Density-matrix conditions for an acyclic C₁₁H₁₃ anion in the Hubbard model

The neutral parent is C₁₁H₁₃, with the SMILES [CH2]C(=C)C=CC=C(C=C)C=C. Its 11 carbons, numbered in that order, have one π orbital each, and the 10 bonds are 1–2–3, 4–5–6–7–8–9, 10–11, 2–4 and 7–10. The Hamiltonian is H = −t Σ hᵢⱼ + U Σ nᵢ↑nᵢ↓, where hᵢⱼ = Σσ (c†ᵢσ cⱼσ + h.c.) hops along a bond. Here t = 1 and U = 2, so energies are in units of t.

We bound E₀, the lowest energy of this finite lattice model with 12 π electrons and any spin, by minimizing ⟨H⟩ under conditions that every two-electron density matrix obeys. The dual solutions are verified in interval arithmetic.

Bounds are rounded outwards (lower ones down, upper ones up). Gaps, gains and their percentages come from the printed numbers.

The Hückel levels are ±2.068, ±1.821, ±1.138, ±1, ±0.330 and 0, so 12 free electrons close a shell below a gap of 0.330. The best determinant found, with Sᶻ = 1, gives E₀ ≤ −6.334 and a Lanczos vector of spin 1 over 213,444 determinants gives E₀ ≤ −6.969, a correlation energy of 0.635.

Averaged over spin rotations and the four permutations of the atoms that preserve H, the one- and two-electron density matrices have 1645 distinct entries, which fix ⟨H⟩ and are tied by ⟨Σnᵢ⟩ = 12 and ⟨c†c(Σnᵢ − 12)⟩ = 0. Condition D asks for ⟨A†A⟩ ≥ 0 for every combination A of products cc, which gives blocks of 66 singlet and 55 triplet pairs. Alone, it lets all 66 electron pairs take the ground state of two electrons with the one-body terms divided by 11. That energy is at least −0.3549 for a singlet and −0.3537 for a triplet, so E₀ ≥ 66×(−0.3549) = −23.4234. This puts 8.55 electrons in one orbital.

Q does the same for c†c†, and G for c†c less a constant, with 121 charge and 121 spin operators. T1 and T2 ask for ⟨A†A + AA†⟩ ≥ 0 with A made of ccc or of c†cc, in which three-electron terms cancel. Here their terms lie on at most two atoms or on one of the 11 connected triples. Symmetry splits the blocks further.

conditions | largest block | seconds | E₀ ≥ | gap/correlation energy
DQ | 40 | 2.4 | −8.523 | 245%
DG | 69 | 7.1 | −7.406 | 69%
DQG | 69 | 8.0 | −7.212 | 38%
DQG + T1 | 75 | 10 | −7.156 | 29%
DQG + T2 terms within a bond | 69 | 8.2 | −7.212 | 38%
DQG + T2 terms on any two atoms | 191 | 13 | −7.154 | 29%
DQG + T1 + T2 | 233 | 20 | −7.087 | 19%

The optima found violate the missing conditions by these lowest eigenvalues, for A with a unit vector of coefficients over distinct products of spin orbitals.

optimum | Q (singlet, triplet) | G (charge, spin) | T1 (spin ½, 3/2) | T2 (spin ½, 3/2)
D | −4.9, −4.9 | −26, −43 | −4.1, −2.1 | −20, −18
DQ | imposed | −0.32, −0.33 | −0.067, −0.033 | −0.38, −0.33
DG | −0.13, −0.031 | imposed | −0.090, −0.013 | −0.10, −0.021
DQG | imposed | imposed | −0.016, −0.010 | −0.015, −0.012
DQG + T1 | imposed | imposed | imposed | −0.014, −0.010

A most violated T2 operator at the DQG optimum has 10%, 79% and 11% of its weight on one, two and three atoms. Of the 0.125 that T1 and T2 gain together, T1 alone brings 45% and T2 within bonds 0%. Taking one block out of DQG lowers its unrounded bound by 0.215 for G's spin block, 0.144 for Q's singlets, 0.062 for D's singlets, 0.054 for G's charge block and 0.006 for Q's triplets, and by under 0.001 for D's triplets. Some of the uncertified optimal moments compare with the symmetry-averaged trial state's as follows.

moment | DQ | DQG | all five | trial state
⟨n₁⟩ | 1.141 | 1.104 | 1.097 | 1.044
⟨n₂⟩ | 1.081 | 1.064 | 1.062 | 1.041
⟨n₄⟩ | 1.094 | 1.119 | 1.117 | 1.146
⟨n₅⟩ | 1.083 | 1.089 | 1.095 | 1.106
⟨n₆⟩ | 1.095 | 1.109 | 1.112 | 1.132
⟨n₁↑n₁↓⟩ | 0.158 | 0.159 | 0.160 | 0.126
⟨n₂↑n₂↓⟩ | 0.146 | 0.211 | 0.222 | 0.214
⟨n₄↑n₄↓⟩ | 0.136 | 0.213 | 0.226 | 0.257
⟨n₅↑n₅↓⟩ | 0.141 | 0.215 | 0.231 | 0.245
⟨n₆↑n₆↓⟩ | 0.142 | 0.217 | 0.232 | 0.258
⟨h₁₂⟩ | 1.163 | 1.125 | 1.119 | 1.123
⟨h₂₄⟩ | 0.811 | 0.913 | 0.944 | 0.938
⟨h₄₅⟩ | 1.309 | 1.235 | 1.256 | 1.232
⟨h₅₆⟩ | 1.107 | 1.178 | 1.180 | 1.217
⟨h₆₇⟩ | 1.115 | 1.069 | 1.104 | 1.082
⟨S₁·S₂⟩ | −0.528 | −0.247 | −0.224 | −0.222
⟨S₂·S₄⟩ | −0.247 | −0.143 | −0.138 | −0.129
⟨S₄·S₅⟩ | −0.611 | −0.254 | −0.246 | −0.218
⟨S₅·S₆⟩ | −0.442 | −0.230 | −0.213 | −0.208
natural occupation 5 | 1.929 | 1.858 | 1.878 | 1.913
natural occupation 6 | 1.339 | 1.179 | 1.155 | 1.014
natural occupation 7 | 0.733 | 0.909 | 0.908 | 1.000
natural occupation 8 | 0.071 | 0.109 | 0.105 | 0.098

As U varies, the first three rungs give these lower bounds.

U | best determinant | trial spin | E₀ ≤ | DQ | DG | DQG | last gap/correlation energy
−4 | −28.658 | 0 | −29.755 | −184.861 | −30.217 | −30.117 | 33%
1 | −9.354 | 0 | −9.579 | −10.213 | −9.704 | −9.622 | 19%
2 | −6.334 | 1 | −6.969 | −8.523 | −7.406 | −7.212 | 38%
4 | −1.503 | 1 | −2.874 | −5.793 | −3.992 | −3.509 | 46%
8 | 4.507 | 1 | 3.137 | −1.133 | 0.502 | 1.902 | 90%
16 | 13.390 | 1 | 12.467 | 7.346 | 6.573 | 10.704 | 191%